Projector identities for a valence-bond solid on a triangle with three tails

H is a sum over bonds i–j of polynomials in x = Sᵢ·Sⱼ (ħ = 1). Enclose its lowest eigenvalue E₀ for
  (a) spins 3/2, 3/2, 3/2, 1/2, 1/2, 1/2, with 64x³ + 464x² + 973x on 1–2, 1–3, 2–3; 4x on 1–4, 2–5, 3–6
  (b) spins 3/2, 3/2, 3/2, 1/2, 1/2, 1/2, with 64x³ + 464x² + 971x on 1–2, 1–3, 2–3; 4x on 1–4, 2–5, 3–6
  (c) spins 2, 2, 2, 1, 1, 1, with x⁴ + 14x³ + 63x² + 90x on 1–2, 1–3, 2–3; x on 1–4, 2–5, 3–6

(a) On a bond of total spin S, x = [S(S+1) − sᵢ(sᵢ+1) − sⱼ(sⱼ+1)]/2, which gives each term's whole spectrum:
bonds | S | x | term
1–2, 1–3, 2–3 | 0, 1, 2, 3 | −15/4, −11/4, −3/4, 9/4 | −1995/4, −1991/4, −1983/4, 21069/4
1–4, 2–5, 3–6 | 1, 2 | −5/4, 3/4 | −5, 3
The least values give E₀ ≥ 3·(−1995/4) + 3·(−5) = −6045/4 = −1511.25.

Following Affleck, Kennedy, Lieb and Tasaki, split each spin s into 2s spins ½, put m singlets on each bond, and symmetrize each site. A bond then has S ≤ sᵢ + sⱼ − m. Expanding this state in coherent states shows that its ⟨x⟩ is (sᵢ + 1)(sⱼ + 1) times the mean of Ωᵢ·Ωⱼ for unit vectors with the weight Π(1 − Ωᵢ·Ωⱼ)ᵐ. On a bond in no loop, that mean is −m/(m + 2). On a loop of L single bonds it is (u + uᴸ⁻¹)/(1 + 3uᴸ), with u = −1/3. In the valence-bond state,
  1–2, 1–3, 2–3: m = 1 and S ≤ 2, so (4x + 15)(4x + 11)(4x + 3) = 64x³ + 464x² + 972x + 495 vanishes and the term is −495 + x, with ⟨x⟩ = (5/2)·(5/2)·(−1/4) = −25/16
  1–4, 2–5, 3–6: m = 1 and S ≤ 1, so x = −5/4 and the term is −5
This gives ⟨H⟩ = 3·(−7945/16) + 3·(−5) = −24075/16 = −1504.6875.

Hence −1511.25 ≤ E₀ ≤ −1504.6875, a gap of 36% of the combined range of the leftover multiples of x (18). Numerically (uncertified) E₀ ≈ −1504.7196, so the lower bound has over 99% of the slack.

(b) The spectra are
bonds | S | x | term
1–2, 1–3, 2–3 | 0, 1, 2, 3 | −15/4, −11/4, −3/4, 9/4 | −1965/4, −1969/4, −1977/4, 21051/4
1–4, 2–5, 3–6 | 1, 2 | −5/4, 3/4 | −5, 3
The least values give E₀ ≥ 3·(−1977/4) + 3·(−5) = −5991/4 = −1497.75.

In the valence-bond state,
  1–2, 1–3, 2–3: m = 1 and S ≤ 2, so (4x + 15)(4x + 11)(4x + 3) = 64x³ + 464x² + 972x + 495 vanishes and the term is −495 − x, with ⟨x⟩ = (5/2)·(5/2)·(−1/4) = −25/16
  1–4, 2–5, 3–6: m = 1 and S ≤ 1, so x = −5/4 and the term is −5
This gives ⟨H⟩ = 3·(−7895/16) + 3·(−5) = −23925/16 = −1495.3125.

Hence −1497.75 ≤ E₀ ≤ −1495.3125, a gap of 14% of the combined range of the leftover multiples of x (18). Numerically E₀ ≈ −1495.3462, so the lower bound has 99% of the slack.

(c) The spectra are
bonds | S | x | term
1–2, 1–3, 2–3 | 0, 1, 2, 3, 4 | −6, −5, −3, 0, 4 | 0, 0, 0, 0, 2520
1–4, 2–5, 3–6 | 1, 2, 3 | −3, −1, 2 | −3, −1, 2
The least values give E₀ ≥ 3·(−3) = −9.

In the valence-bond state,
  1–2, 1–3, 2–3: m = 1 and S ≤ 3, so x(x + 6)(x + 5)(x + 3) = x⁴ + 14x³ + 63x² + 90x vanishes and the term is 0
  1–4, 2–5, 3–6: m = 2 and S ≤ 1, so x = −3 and the term is −3
This gives ⟨H⟩ = 3·(−3) = −9. The bounds meet, so E₀ = −9.